Weighted clusters for the spin-1/2 Heisenberg model on a 3/7-depleted face-centred cubic lattice, J = (1, 1, 1, 1)

Spins 1/2 sit on an infinite face-centred cubic lattice with 3/7 of its sites removed. Its 3D cell has four sites (A, B1 to B3), and B1(0,−1,0) is B1 shifted by (0,−1,0) cells. Each cell's twelve bonds form four symmetry classes:
class 1, J₁ = 1: A–B1(0,−1,0), A–B2(0,0,−1), A–B3(−1,0,0) (making three-arm stars)
class 2, J₂ = 1: B1–B2, B1–B3, B2–B3 (making triangles)
class 3, J₃ = 1: B1–B2(0,1,0), B1–B3(−1,0,0), B2–B3(0,0,1) (making chains)
class 4, J₄ = 1: A–B1, A–B2, A–B3 (making three-arm stars)
H = Σ J Sᵢ·Sⱼ counts each bond once, with ħ = 1. Bound the ground-state energy per site, e.

Bounds are rounded outwards (lower ones down, upper ones up). Unless stated otherwise, gaps and percentages come from the printed numbers.

Let c₁, c₂, c₃, c₄ be the means of ⟨S·S⟩ over each class. Then e = 0.75 c₁ + 0.75 c₂ + 0.75 c₃ + 0.75 c₄. Adding angular momenta shows c₁ + c₃ + c₄ ≥ −3/4 on a triangle (A, B1, B3(−1,0,0)) and 3c₂ ≥ −3/4 on a triangle (B1, B2, B3). Multiplying by 0.75 and 0.25 and summing gives e ≥ −0.7500.

Any state bounds e from above. These repeat a unit along the given cell vectors, perhaps with commuting or disjoint gates on top, so that interval arithmetic can evaluate them on the infinite lattice.
optimized unit | repeated by | e ≤
16 unentangled spins | (1,1,1) (1,1,−1) (1,−1,1) | −0.3535
16 spins with 48 commuting gates exp(−iθSᶻSᶻ), one a bond, in local axes | (1,1,1) (1,1,−1) (1,−1,1) | −0.4779
one 16-site cluster | (1,0,0) (0,2,0) (0,0,2) | −0.4601
one 16-site cluster joined by four 4-site gates | (1,1,1) (1,1,−1) (1,−1,1) | −0.4966

For Anderson's cluster bound, spread one cell's total couplings, 3 for c₁, 3 for c₂, 3 for c₃ and 3 for c₄, over the matching terms in a cluster, to make an operator W. Averaged over its symmetry copies, ⟨W⟩ = 4e in the ground state, so e ≥ λ/4 for its lowest eigenvalue λ. The weights can be tuned, and other terms added with weights that cancel over equivalent places, since neither changes that average. These are six of 48 clusters tried with tuned weights, each the best trade-off of bound and simplicity in its size range, except V, picked as a weaker contrast:
I, B1 with five of its six neighbours: B1, A, B2, B3, A(0,1,0), B2(0,1,0)
II, B1 with its six neighbours and one further site: B1, A, B2, B3, B3(−1,0,0), A(0,1,0), B2(0,1,0), B1(0,−1,0)
III, B1 with its six neighbours and four further sites: B1, A, B2, B3, B3(−1,0,0), A(0,1,0), B2(0,1,0), B3(0,1,0), B1(0,1,0), B2(0,0,−1), B1(0,−1,0)
IV, B1 with its six neighbours and six further sites: B1, A, B2, B3, B3(−1,0,0), A(0,1,0), B2(0,1,0), B3(0,1,0), B1(0,1,0), B2(0,0,−1), B1(0,−1,0), A(0,1,1), B3(0,1,1)
V, a class-2 triangle with seven of its ten neighbours and three further sites: B1, B2, B3, A, B1(0,−1,0), B2(0,0,−1), B3(−1,0,0), B1(1,0,0), B2(0,1,0), B3(0,0,1), B1(1,0,1), B2(1,1,0), B3(0,1,1)
VI, B1 with its six neighbours and seven further sites: B1, A, B2, B3, B3(−1,0,0), A(0,1,0), B2(0,1,0), B3(0,1,0), B1(0,1,0), B2(0,0,−1), B1(0,−1,0), B2(0,1,−1), A(0,1,1), B3(0,1,1)

The table has certified lower bounds on e, with the number of free weights in brackets. The gap is from a row's best bound to the best trial state's energy, relative to that energy's magnitude, 0.4966.
cluster | sites | bonds by class | equal weights | tuned weights | added pair terms | added four-site terms | gap | seconds
I | 6 | 1+3+1+4 | −0.9136 | −0.7057 (5) | none free | −0.7055 (7) | 42% | 0.1
II | 8 | 3+3+3+4 | −0.7866 | −0.6458 (9) | −0.6450 (11) | −0.6399 (25) | 29% | 0.3
III | 11 | 4+6+4+6 | −0.7558 | −0.6279 (16) | −0.6226 (24) | not run | 25% | 1
IV | 13 | 5+6+5+7 | −0.7126 | −0.6201 (19) | −0.6176 (37) | not run | 24% | 13
V | 13 | 3+3+9+3 | −0.7631 | −0.6606 (2) | −0.6599 (4) | not run | 33% | 4
VI | 14 | 6+6+6+7 | −0.7187 | −0.6192 (21) | −0.6164 (45) | not run | 24% | 11
On VI, tuned weights close 45% of the gap from −0.7187 and added pair terms 1.3%. The 11 sites of III beat the 13 of V by 0.0373.

Number the sites of II from 1 to 8. Each row's terms share its weight evenly.
for | terms | equal weight | mean in a ground state of that W | tuned weight
c₁ | 1–6 | 1 | 0.000 | 1.649
c₁ | 2–5 | 1 | −0.337 | 0.896
c₁ | 2–8 | 1 | −0.337 | 0.455
c₂ | 1–3 | 1 | 0.025 | 1.223
c₂ | 1–4 | 1 | −0.337 | 1.237
c₂ | 3–4 | 1 | −0.337 | 0.54
c₃ | 1–5 | 1 | −0.602 | 1.433
c₃ | 1–7 | 1 | 0.000 | 1.31
c₃ | 3–8 | 1 | −0.602 | 0.257
c₄ | 1–2 | 0.75 | 0.193 | 1.529
c₄ | 2–3 | 0.75 | 0.193 | 0.513
c₄ | 2–4 | 0.75 | −0.461 | 0.189
c₄ | 6–7 | 0.75 | −0.750 | 0.769
Equal weights let c₄ be −0.750 on 6–7 but 0.193 on the equivalent 2–3. Tuning gives these two terms the weights 0.77 and 0.51, and both means become −0.051 in a mixture of the tuned W's lowest states. For total Sᶻ = 0, 1, 2, 3, 4, W's lowest levels are −2.5834, −2.5834, −2.5834, −1.9114, 3.0000. With these rounded weights, interval Cholesky factorization proves W ≥ −2.5834, so e ≥ −0.6459. The table's −0.6458 comes from a separate certificate, with the weights tuned to seven decimals.

That optimum still tells apart operators that the lattice makes equivalent. Added terms equalize the sets (a) and (b) in turn.
set | added terms | mean just before its turn | weight
(a) | S·S on 1–8 | 0.068 | −0.17
(a) | S·S on 4–5 | 0.105 | 0.17
(b) | S·S on 3–5 | 0.092 | 0.098
(b) | S·S on 4–8 | 0.059 | −0.098
The 13 earlier weights are now 1.723, 0.821, 0.456, 1.214, 1.288, 0.498, 1.4, 1.386, 0.214, 1.415, 0.519, 0.238, 0.828. With this rounding, W ≥ −2.5801, so e ≥ −0.6451, a gain of 0.0008. With unrounded weights, the two steps bring 50% and 50% of the gain. The table's −0.6450 comes from a separate certificate, with the weights tuned to seven decimals.

The best lower bound is the table's entry for VI with added pair terms, whose certificate isn't printed. So −0.6164 ≤ e ≤ −0.4966, which is 0.1431 to 0.2629 below the unentangled state's −0.3535. Diagonalizing 16 sites with periods (1,1,1) (1,1,−1) (1,−1,1) gives an uncertified −0.5688.
uncertified mean | optimum of cluster VI | best trial state | difference × coefficient in e
c₁ | −0.3214 | −0.2435 | 0.0584
c₂ | −0.2028 | −0.1696 | 0.0249
c₃ | −0.2462 | −0.1715 | 0.0560
c₄ | −0.0514 | −0.0776 | −0.0197
The last column adds up to 0.1196, which differs from cluster VI's gap of 0.1198 owing to rounding.

Retuning cluster IV, without added terms, at other values of J₄ gives these bounds, beside its uncertified means:
J₄ | e ≥ | c₁ | c₂ | c₃ | c₄
0.25 | −0.6274 | −0.37 | −0.20 | −0.28 | 0.05
0.5 | −0.6196 | −0.37 | −0.20 | −0.27 | 0.03
0.75 | −0.6157 | −0.36 | −0.20 | −0.26 | 0.004
1.25 | −0.6340 | −0.28 | −0.19 | −0.24 | −0.11
1.5 | −0.6603 | −0.19 | −0.17 | −0.27 | −0.17
2 | −0.7374 | −0.10 | −0.12 | −0.29 | −0.23
Used as a trial state at another J₄, the original ground state has energy e + (0.75 c₄)(J₄ − 1), which can't be below that row's bound. Since e ≤ −0.4966, J₄ = 2 gives c₄ ≥ (−0.7374 + 0.4966)/0.75 ≥ −0.322 and J₄ = 0.25 gives c₄ ≤ (−0.6274 + 0.4966)/(−0.5625) ≤ 0.233.